Stability against breakup of charges (−2, +2, −2, +3) of masses (5, 3, 3, 1)

Four point charges move in continuous three-dimensional space, with H = Σ pᵢ²/2mᵢ + Σᵢ<ⱼ qᵢqⱼ/rᵢⱼ and ħ = 1. Particles 1 to 4 have charges −2, +2, −2, +3 and masses 5, 3, 3, 1. E is the bottom of the spectrum, at zero total momentum. Labels such as 12 name groups of particles. Is there a bound state, and by how much?

All bounds are rounded outwards (lower ones down, upper ones up), with T and the required −V rounded up. Percentages come from the printed numbers and, except the first trial function's, are rounded down.

By the HVZ theorem the continuum starts at the lowest breakup into two fragments. A trial energy proves binding only against lower bounds on those. A fragment with no attraction counts as 0, and a pair with attraction −g/r and ν = 1/mᵢ + 1/mⱼ has −g²/(2ν). Triples are bounded below by a verified local energy (Barta) or by their pairs. Upper bounds come from Gaussians or from their own breakups. Rounded outwards:
12: g = 4, ν = 8/15, energy −15
14: g = 6, ν = 1.2, energy −15
23: g = 4, ν = 2/3, energy −12
34: g = 6, ν = 4/3, energy −13.5
123: [−15.0477, −15.0000], not shown to be below its pair 12
124: [−15.0522, −15.0000], not shown to be below its pair 12
134: [−19.6005, −19.5561], at least 30% below its pair 14
234: [−13.5325, −13.5000], not shown to be below its pair 34

The breakups are:
fragments | their charges | energy
12 + 34 | 0, +1 | −28.5
14 + 23 | +1, 0 | −27
134 + 2 | −1, +2 | [−19.6005, −19.5561]
124 + 3 | +3, −2 | [−15.0522, −15.0000]
123 + 4 | −2, +3 | [−15.0477, −15.0000]
234 + 1 | +3, −2 | [−13.5325, −13.5000]
13 + 24 | −4, +5 | 0
The lowest is 12 + 34.

A first trial function is exp(−Σ aᵢⱼrᵢⱼ²), with a₁₂ = 16, a₁₄ = 0.048, a₂₃ = 0.069, a₃₄ = 5.7 and the rest zero. Its kinetic energy is (3/2)Σaν ≈ (3/2)(16 × 8/15 + 0.048 × 1.2 + 0.069 × 2/3 + 5.7 × 4/3) ≈ 24.36. Each ⟨1/r⟩ is √(8/(πΩ)), where Ω is the pair's resistance in a network of conductances aᵢⱼ: Ω₁₂ = 0.06239, Ω₁₃ = 8.598, Ω₁₄ = 8.629, Ω₂₃ = 8.587, Ω₂₄ = 8.618, Ω₃₄ = 0.1746. The potential energy is −4 × 6.389 + 4 × 0.5442 − 6 × 0.5432 − 4 × 0.5446 + 6 × 0.5436 − 6 × 3.819 ≈ −48.47. The total, about −24.11, is 15% short of −28.5000.

Sums of such Gaussians, with every aᵢⱼ locally optimized as a random search adds terms, under a growing cap on their widths, give in ball arithmetic the upper bounds U. Margins are relative, and rounded down.
Gaussians | U | margin below −28.5000 | seconds
1 | −22.89 | −19.7% | 0.07
3 | −26.13 | −8.32% | 0.3
8 | −26.90 | −5.62% | 0.8
20 | −28.4091 | −0.319% | 1.6
60 | −28.9764 | 1.67% | 3.1
200 | −29.0082 | 1.78% | 10
With one Gaussian, this search didn't improve on the function above.

U first passes −28.5000 with 60 Gaussians. The system is bound, by at least 0.508. A separate splitting of H into triples gives E ≥ −33.472, so the binding energy is at most 4.98.

In the last trial state (⟨1/r⟩ is rounded so as to raise the energy, and ⟨r⟩ is uncertified):
pairs | qᵢqⱼ | ⟨1/r⟩ | ⟨r⟩ | ⟨r⟩ of the pair alone
12 | −4 | 6.1710 | 0.264 | 0.200
13 | +4 | 2.6318 | 0.520 | –
14 | −6 | 3.2333 | 0.510 | 0.300
23 | −4 | 3.5006 | 0.484 | 0.250
24 | +6 | 2.3274 | 0.582 | –
34 | −6 | 4.0700 | 0.370 | 0.333
Its potential energy is thus V ≤ −58.014, and its kinetic energy is found to be T ≤ 24.724/m₁ + 24.165/m₂ + 13.727/m₃ + 11.434/m₄. For other masses the same state, best dilated, gives E ≤ −V²/(4T). That proves binding if it's below each breakup whose fragments don't have opposite charges, since a 1/r tail binds any that do. For example:
change | T | E ≤ | those breakups ≥ | verdict
m₁ × 0.8 | 30.246 | −27.818 | −27.215 (12 + 34) | bound
m₁ × 1.25 | 28.021 | −30.027 | −29.717 (12 + 34) | bound
m₂ × 0.8 | 31.024 | −27.121 | −26.473 (12 + 34) | bound
m₂ × 1.25 | 27.399 | −30.709 | −30.643 (12 + 34) | bound
m₃ × 0.8 | 30.154 | −27.903 | −27.706 (12 + 34) | bound
m₃ × 1.25 | 28.095 | −29.948 | −29.211 (12 + 34) | bound
m₄ × 0.8 | 31.868 | −26.402 | −26.369 (12 + 34) | bound
m₄ × 1.25 | 26.723 | −31.486 | −30.883 (12 + 34) | bound
At the original masses it's enough that −V ≥ 57.508 > √(4 × 29.010 × 28.5000). The repulsions add up to at most 24.50 and can only raise thresholds, so they could all be 2.0% stronger.

Suppose that only one level of the trial state's symmetry lay below ρ = −28.5000, which isn't proved. With the state's variance of 34.7 and ρ − U ≥ 0.508, Temple's inequality would give E ≥ −29.0082 − 34.7/0.508 ≥ −97.4, no better than −33.472. A further calculation, which weights the residual by the inverse kinetic energy (Lehmann and Goerisch), would give −29.211. Without the hypothesis, this shows only that some level lies between that value and ρ.